Extended Bose–Hubbard model on the kagome lattice at filling 1

Each site of the infinite kagome lattice (corner-sharing triangles) holds any number of bosons, n = b†b. A site has 4 neighbours.
H = −Σ_⟨ij⟩ K_ij + (3/2) Σ_⟨ij⟩ n_i n_j + Σ u_i, with K_ij = b_i†b_j + h.c. and u = 10n(n − 1).
Bound e, the lowest energy per site at mean density ⟨n⟩ = 1.

Bounds and percentage ranges are rounded outwards (lower ends down, upper ends up). Gaps and other percentages come from the printed numbers.

Anderson's bound writes H as a sum of overlapping cluster Hamiltonians h, each at least its lowest level. A chemical potential handles the density: replacing u by v = u − 6.4n shifts e by −6.4. Each h conserves N = Σ n, so small N can be diagonalized (levels at or near the minimum are rounded down, to certified floors). For the tail of large N, h is bounded by a sum of one-site floors, since ±K_ij ≤ n_i + n_j, and n_i n_j ≥ 0.
A bond has h = −K₁₂ + (3/2)n₁n₂ + ¼(v₁ + v₂). On |1, 1⟩, |2, 0⟩ (symmetrized) it is [−1.7, −2; −2, 1.8]. For N = 0…3 the lowest levels are 0, −2.6, −2.6076, 0.878. For whole n the floor is 2.5n² − 5.1n ≥ 3n − 6.2 on each end, so h ≥ 3N − 12.4, which is at least −0.4 from N = 4 on. So e ≥ 6.4 + 2 × (−2.6076) ≥ 1.184.

For the star of bonds around a site, let h be 0.73u − 8.93n at the centre, plus the mean of 0.27u − 3.62n − 2K + 3n n_centre over its 4 neighbours. For N = 0…8 the lowest levels are 0, −9.053, −9.644, −10.035, −10.251, −10.267, −9.645, −8.739, −7.59, and none is below −6.165 from there to N = 13. For whole n the floor is 7.3n² − 18.23n ≥ 2n − 12.93 on the centre and 0.675n² − 2.08n ≥ 2n − 6.165 on each of 4 tips, so h ≥ 2N − 37.59, which is at least −9.59 from N = 14 on. The stars add up to H with u replaced by u − 12.55n, so e ≥ 12.55 − 10.267 ≥ 2.283.

Trial states bound e from above. The best Gutzwiller product of one-site states that was found has probabilities P(0), P(1), … ≈ 0.041, 0.919, 0.040, <0.001, … with |⟨b⟩| = 0.47. From its unrounded amplitudes, on-site energy 0.815, neighbours' interaction 3 and hopping −0.882 give e ≤ 2.933. Products of clusters of 2 sites, holding 1/4 of the bonds, give 2.855. Those of 3 sites, holding 1/2 of the bonds, give 2.744. A pair gas starts from n = 1 everywhere, with energy 3. Exciting a bond to (|2, 0⟩ + |0, 2⟩)/√2 costs Δ = 37/2, with matrix element τ = 2. Let ψ be the square root of a distribution that excites disjoint bonds with weight y² each, y = 0.1. As ψ ≥ 0 and no off-diagonal element of H is positive, other hops can be dropped, and a bond that is excited with probability w adds at most w(Δ − 2τ/y). The monomer–dimer recursion gives w ≥ 0.009352. With 2 bonds per site that adds at most −0.402, so e ≤ 2.598.

In the table, a cluster's bonds first have equal weights within a class, each with its share of its ends. Then each u, n, K_ij and n_i n_j gets its own weight. The chemical potential is optimized for every entry. Sectors up to the listed N are certified one by one, on symmetric states, which hold the lowest level by Perron–Frobenius. A double star is a bond and every bond that touches it. A star's rim is the bonds among its tips. 'With all neighbours' adds every adjacent site, and all bonds among them. An asterisk means that the tail's floor is reached, so a higher N could do better. Gaps from the reweighted bounds to 2.598 are relative to T = 0.748, the size of the retained hopping energy in the pair gas.
clusters | sites | N ≤ | states in the largest sector | e ≥ (equal) | e ≥ (reweighted) | gap | seconds
bonds | 2 | 24 | 13 | 1.184 | 1.184 | 189% | 0.08
triangles | 3 | 7 | 8 | 1.856 | 1.856 | 99% | 0.04
stars | 5 | 16 | 359 | 2.191 | 2.283 | 42% | 0.8
stars with their rims | 5 | 16 | 755 | 2.130 | 2.283 | 42% | 1
double stars | 7 | 21 | 46627 | 2.264 | 2.366 | 31% | 36
bonds with all neighbours | 7 | 21 | 46627 | 2.202 | 2.366 | 31% | 39
triangles with all neighbours | 9 | 17 | 38114 | 2.208* | 2.318* | 37% | 13

Once averaged over the lattice's symmetries, a state has the same ⟨n⟩, ⟨u⟩ and ⟨K⟩ throughout each class, and reweighting exploits that. The optimum of the equally weighted bonds with all neighbours has these uncertified averages:
part | averages | its best share of the class's u or K
α: 2 sites of degree 4 | ⟨n⟩ = 1.00, ⟨u⟩ = 1.10 | 0.82
β: 1 site of degree 2 | ⟨n⟩ = 1.00, ⟨u⟩ = 0.73 | 0.06
γ: 4 sites of degree 2 | ⟨n⟩ = 1.00, ⟨u⟩ = 1.01 | 0.12
1 bond α–α | ⟨K⟩ = 0.65 | 0.31
2 bonds α–β | ⟨K⟩ = 0.78 | 0.14
4 bonds α–γ | ⟨K⟩ = 0.84 | 0.55
2 bonds γ–γ | ⟨K⟩ = 1.05 | <0.01
After reweighting, ⟨u⟩ = 0.96 on sites and ⟨K⟩ = 0.76 to 0.87 on bonds. Leaving the weights of n, of u or of the bonds unoptimized gives 2.320, 2.235 or 2.214. With all weights free, also making equivalent sites agree on every P(n) up to n = 4 adds nothing visible. At the reweighted optimum (2.366) the 7-site cluster has N = 7. Thus 2.366 ≤ e ≤ 2.598, and the Gutzwiller bound is too high by 44% to 76% of T.

With the hopping scaled by s, using reweighted stars:
s | e ≥ | Gutzwiller e ≤ | its largest |⟨b⟩|
1/4 | 2.968 (limited by the tail) | 3.000 | 0
1/2 | 2.859 | 3.000 | 0
3/4 | 2.639 | 3.000 | 0
5/4 | 1.786 | 2.587 | 0.67
3/2 | 1.173 | 2.066 | 0.76
2 | −0.286 | 0.746 | 0.85
As e is concave in s, the true hopping energy at s = 1 is at least (1.173 − 2.598)/0.5 = −2.85 and at most (2.598 − 2.859)/0.5 = −0.522.